Temple's bound by hand for the lowest S level of charges −2, −1, +4 with masses 5, 1, 20

Particles 1, 2 and 3 have charges −2, −1, +4 and masses 5, 1, 20, and move in continuous space. With ħ = 1,
H = p₁²/10 + p₂²/2 + p₃²/40 − 8/r₁ − 4/r₂ + 2/r₁₂,
where r₁ and r₂ are measured from particle 3 and p₃ = −p₁ − p₂.
The S sector has L = 0 and even parity. Its continuum starts at E∞ = −128, the 1s energy of the pair (1, 3), whose reduced mass is 4. Enclose its lowest level E₁ with a single exponential, relative to the binding energy B = E∞ − E₁.

Bounds are rounded outwards (lower ones down, upper ones up). Gaps and the final percentages come from the printed numbers.

Removing the recoil. Particle 3's kinetic energy and a share of particle 1's attraction form a hydrogenic problem, so p₃²/40 − 1.6/r₁ ≥ −20 × 1.6²/2. That leaves an atom with a fixed centre:
H ≥ H′ = p₁²/10 + p₂²/2 − 6.4/r₁ − 4/r₂ + 2/r₁₂ − 25.6

The next level. Removing the positive term 2/r₁₂ lowers the first levels to −136 (1s1s), −130 (1s2s), −128.8888… (1s3s) and −128.5 (1s4s). On 1s1s, 1s2s and 1s3s, r₁₂ has the matrix D ≈ [0.37884, −0.13888, −0.060483; −0.13888, 1.5010, −0.46250; −0.060483, −0.46250, 3.3754], and by Cauchy–Schwarz 1/r₁₂ is at least the operator that is D⁻¹ on them and 0 elsewhere (Bazley's projection). Adding 2D⁻¹ to their energies gives [−130.4857, 0.5645, 0.1762; 0.5645, −128.5510, 0.2087; 0.1762, 0.2087, −128.2645], with eigenvalues −130.644, −128.585 and −128.072. 1s4s and the higher states stay put, so, rounding down, E₂ ≥ −128.59. With no level in between, (H − E₁)(H + 128.59) ≥ 0, which is Temple's E₁ ≥ ⟨H⟩ − σ²/(−128.59 − ⟨H⟩) for a state with ⟨H⟩ < −128.59 and variance σ².

An uncorrelated function. Take φ = exp(−32r₁ − 0.6r₂), with θᵢ the angle at particle i:
Hφ/φ = −128.189 − 3.37/r₂ + 2/r₁₂ − 0.96 cos θ₃.
Here ⟨1/r₂⟩ = 0.6, ⟨1/r₁₂⟩ ≈ 0.59960 and ⟨cos θ₃⟩ = 0, so ⟨H⟩ ≈ −128.1890 − 2.0220 + 1.1992 = −129.0118, which rounds up to −129.01. Also ⟨1/r₁₂²⟩ ≈ 0.71673, ⟨1/r₂²⟩ = 0.72, ⟨1/(r₂r₁₂)⟩ ≈ 0.70024, ⟨cos² θ₃⟩ = 1/3 and ⟨cos θ₃/r₁₂⟩ ≈ 0.010640. The covariances of 1/r₂, 1/r₁₂ and cos θ₃ are
[0.3600, 0.3405, 0; 0.3405, 0.3572, 0.01064; 0, 0.01064, 0.3333].
Weighted by the coefficients in Hφ/φ, the diagonal gives 4.088 + 1.429 + 0.307 and the cross terms −4.631, so σ² ≈ 1.19. Subtracting 1.19/0.42 gives −131.85 ≤ E₁ ≤ −129.01.

A correlated function. Take φ = exp(−32r₁ − 0.6r₂ − 0.1r₁₂):
Hφ/φ = −128.195 − 3.37/r₂ + 2.12/r₁₂ − 0.64 cos θ₁ − 0.06 cos θ₂ − 0.96 cos θ₃.
Here ⟨1/r₂⟩ ≈ 0.6999, ⟨1/r₁₂⟩ ≈ 0.6995, ⟨cos θ₁⟩ ≈ 0.01873, ⟨cos θ₂⟩ ≈ 0.9991 and ⟨cos θ₃⟩ ≈ 0.003122, so ⟨H⟩ ≈ −128.1950 − 2.3587 + 1.4829 − 0.0120 − 0.0599 − 0.0030 = −129.1457, which rounds up to −129.145. The covariances of 1/r₂, 1/r₁₂, cos θ₁, cos θ₂ and cos θ₃ are
[0.4893, 0.4592, 0.01435, −0.002879, −8.998e-6; 0.4592, 0.4858, −5.360e-5, −0.002858, 0.01435; 0.01435, −5.360e-5, 0.3333, −8.933e-5, −0.3328; −0.002879, −0.002858, −8.933e-5, 7.071e-5, −8.998e-5; −8.998e-6, 0.01435, −0.3328, −8.998e-5, 0.3333].
Weighted by the coefficients in Hφ/φ, the diagonal gives 5.557 + 2.183 + 0.137 + 0.0000003 + 0.307 and the cross terms −6.967, so σ² ≈ 1.217. Subtracting 1.217/0.555 gives −131.34 ≤ E₁ ≤ −129.145.

For scale, a separate calculation with 111 Hylleraas terms gives −129.94621 ≤ E₁ ≤ −129.94538, whose upper end gives B ≈ 1.95. These are several choices of exp(−αr₁ − βr₂ + γr₁₂), some tuned on a coarse grid:
choice | α, β, γ | E₁ ≤ | σ² | E₁ ≥ | gap/B
hydrogenic | 32, 3.8095…, 0 | −128.16 | 55.4 | none, as ⟨H⟩ > −128.59 | –
tuned for ⟨H⟩ at γ = 0 | 32, 2, 0 | −129.926 | 6.36 | −134.69 | 2.4
tuned for Temple at γ = 0 | 32, 0.6, 0 | −129.01 | 1.19 | −131.85 | 1.5
tuned for ⟨H⟩ | 32, 1.8, −0.15 | −129.936 | 5.23 | −133.83 | 2.0
tuned for Temple | 32, 0.6, −0.1 | −129.145 | 1.217 | −131.34 | 1.1
exact cusps | 32, 3.8095…, 5/3 | −129.41 | 92.1 | −242 | 58

One more term, ψ = (1 + t f) exp(−32r₁ − 0.6r₂ − 0.1r₁₂), with t chosen for the lower bound:
f | t | E₁ ≤ | σ² | E₁ ≥ | gap/B
r₂ | 0.2 | −128.9626 | 0.848 | −131.24 | 1.2
The table leaves out f = r₁₂, r₁₂², r₁r₂ cos θ₃, (r₁ − r₂)², r₁r₂, r₁, r₂² and (r₁₂ − r₂), each of which removes under 3% of the lower bound's error. For f = r₂, in Lehmann's form, E₁ ≥ −128.59 + ‖(H + 128.59)ψ‖²/⟨ψ|H + 128.59|ψ⟩ ≈ −128.59 − (1.526 + 2.391t + 1.758t²)/(0.5558 + 1.108t + 0.1510t²), which at t = 0.2 is at least −131.24.

Measured from −129.94538, that function's upper bound is 50% of B higher and its lower bound 66% lower, against 310% without repulsion. Bazley's small matrix itself gives E₁ ≥ −130.65, which is 36% lower, and so beats every Temple bound from these one- and two-term functions.